Ranking seven arrangements of CHeH⁷⁺ at R = 0.8 bohr

Two electrons (three for doublets and quartets) move in the continuum around fixed charges Z = 6, 2 and 1. In atomic units Ĥ is the sum of h = −∇²/2 − ΣZ/r for each electron and the Coulomb energies among the electrons and among the centres. With R = 0.8, the shapes are:
(a) C, H and He lie on a line in that order, with spacings R and 3R/2 (C∞v)
(b) C, He and H lie on a line in that order, with spacings R and 3R/2 (C∞v)
(c) H, He and C lie on a line in that order, with spacings R and 2R (C∞v)
(d) H, C and He lie on a line in that order, with spacings R and 2R (C∞v)
(e) He, H and C lie on a line in that order, with spacings R and 2R (C∞v)
(f) He, C and H lie on a line in that order, with spacings R and 2R (C∞v)
(g) C, H and He lie on a line in that order, with spacings R and 2R (C∞v)
How are their lowest singlets, triplets, doublets and quartets ordered?

Bounds are rounded outwards (lower ones down, upper ones up). Widths come from the printed bounds.

Each shape's own Coulomb energy, and certified bounds on its lowest one-electron levels, are:

shape | centres' energy | lower bounds on the levels of h
(a) | 6/0.8 + 2/1.2 + 12/2 ≈ 15.167 | 1σ −20.262, 2σ −7.763, 1π −6.508
(b) | 12/0.8 + 2/1.2 + 6/2 ≈ 19.667 | 1σ −21.035, 2σ −9.355, 1π −7.090
(c) | 2/0.8 + 12/1.6 + 6/2.4 = 12.5 | 1σ −19.673, 2σ −7.270, 1π −6.116
(d) | 6/0.8 + 12/1.6 + 2/2.4 ≈ 15.833 | 1σ −20.506, 2σ −7.397, 3σ −6.970
(e) | 2/0.8 + 6/1.6 + 12/2.4 = 11.25 | 1σ −19.463, 2σ −6.654, 1π −5.921
(f) | 12/0.8 + 6/1.6 + 2/2.4 ≈ 19.583 | 1σ −21.143, 2σ −9.081, 1π −7.138
(g) | 6/0.8 + 2/1.6 + 12/2.4 = 13.75 | 1σ −20.093, 2σ −7.421, 1π −6.343

The electrons' repulsion is positive, so filling those levels gives a lower bound, called bare. Bazley's bound restores part of the repulsion, by the Cauchy–Schwarz inequality 1/r₁₂ ≥ (Q r₁₂ Q)⁻¹ on a set Q of orbital pairs. Correlated Gaussians give the upper bound. If that lies below Bazley's bound ρ on the next level of the same symmetry (or a later one, if several are treated together), their residual, weighted by the inverse kinetic energy, gives a third lower bound (Temple and Lehmann). The lowest singlet has no node and so is totally symmetric, while for other spins the lower bounds are taken over every symmetry and Gaussians are tried in the likeliest. The leading configurations' weights are uncertified. Energies below include the centres' own, unrounded. Each enclosure's width is divided by the difference between the table's highest and lowest upper bounds, and braces group overlapping enclosures.

singlet | lowest found | bare | Bazley | best enclosure | width
(a) | ¹Σ⁺ (1σ)² 99% | −25.358 | −22.017 | [−21.7600308, −21.7600133] | 0.00033%
(b) | ¹Σ⁺ (1σ)² 99% | −22.404 | −19.168 | [−18.8030939, −18.8030632] | 0.00058%
(c) | ¹Σ⁺ (1σ)² 99% | −26.846 | −23.515 | [−23.2439522, −23.2439388] | 0.00025%
(d) | ¹Σ⁺ (1σ)² 99% | −25.179 | −21.859 | [−21.5768949, −21.5768786] | 0.00031%
(e) | ¹Σ⁺ (1σ)² 99% | −27.676 | −24.331 | [−24.0754828, −24.0754724] | 0.00020%
(f) | ¹Σ⁺ (1σ)² 99% | −22.703 | −19.382 | [−19.1170775, −19.1170448] | 0.00062%
(g) | ¹Σ⁺ (1σ)² 99% | −26.436 | −23.090 | [−22.8402006, −22.8401856] | 0.00028%

So (e) < (c) < (g) < (a) < (d) < (f) < (b), with (e) the lowest of these by at least 0.8315202. Of 21 comparisons with the upper bounds, the bare bounds settle 6, Bazley's 19 and the best 21. Without the centres' energy the order is (f) < (b) < (d) < (a) < (g) < (c) < (e).

triplet | lowest found | bare | Bazley | best enclosure | width
(a) | ³Σ⁺ 1σ 2σ 96% | −12.859 | −11.688 | [−11.675740, −11.675175] | 0.012%
(b) | ³Σ⁺ 1σ 2σ 99% | −10.724 | −9.446 | [−9.414097, −9.413852] | 0.0052%
(c) | ³Σ⁺ 1σ 2σ 95% | −14.443 | −13.601 | [−13.592698, −13.592166] | 0.011%
(d) | ³Σ⁺ 1σ 2σ 81% | −12.070 | −10.855 | [−10.84613, −10.84023] | 0.13%
(e) | ³Σ⁺ 1σ 2σ 86% | −14.867 | −14.030 | [−14.02354, −14.02242] | 0.024%
(f) | ³Σ⁺ 1σ 2σ 99% | −10.641 | −9.321 | [−9.307860, −9.307515] | 0.0073%
(g) | ³Σ⁺ 1σ 2σ 97% | −13.764 | −12.539 | [−12.526137, −12.525435] | 0.015%

So (e) < (c) < (g) < (a) < (d) < (b) < (f), with (e) the lowest of these by at least 0.429722. Of 21 comparisons with the upper bounds, the bare bounds settle 16, Bazley's 21 and the best 21. Without the centres' energy the order is (b) < (f) < (a) < (d) < (g) < (c) < (e).

doublet | lowest found | bare | Bazley | best enclosure | width
(a) | ²Σ⁺ | −33.121 | −27.554 | [−27.3144, −27.2780] | 1.1%
(b) | ²Σ⁺ | −31.759 | −25.959 | [−25.5548, −25.5397] | 0.45%
(c) | ²Σ⁺ | −34.116 | −29.205 | [−28.9381, −28.9268] | 0.33%
(g) | ²Σ⁺ | −33.857 | −28.149 | [−27.9376, −27.8749] | 1.9%

No doublet was sought for (d), (e) or (f). For the others (c) < (g) < (a) < (b), with (c) the lowest of these by at least 0.9892. Of 6 comparisons with the upper bounds, the bare bounds settle 0, Bazley's 6 and the best 6. Without the centres' energy the order is (b) < (a) < (g) < (c).

quartet | lowest found | bare | Bazley | best enclosure | width
(a) | ⁴Π | −19.367 | −16.074 | [−16.074, −16.0394] | 0.96%
(b) | ⁴Π | −17.814 | −14.254 | [−14.254, −14.173] | 2.3%
(c) | ⁴Π | −20.559 | −17.798 | [−17.798, −17.767] | 0.86%
(g) | ⁴Π | −20.107 | −16.736 | [−16.736, −16.699] | 1.0%

No quartet was sought for (d), (e) or (f). For the others (c) < (g) < (a) < (b), with (c) the lowest of these by at least 1.031. Of 6 comparisons with the upper bounds, the bare bounds settle 0, Bazley's 6 and the best 6. Without the centres' energy the order is (b) < (a) < (g) < (c).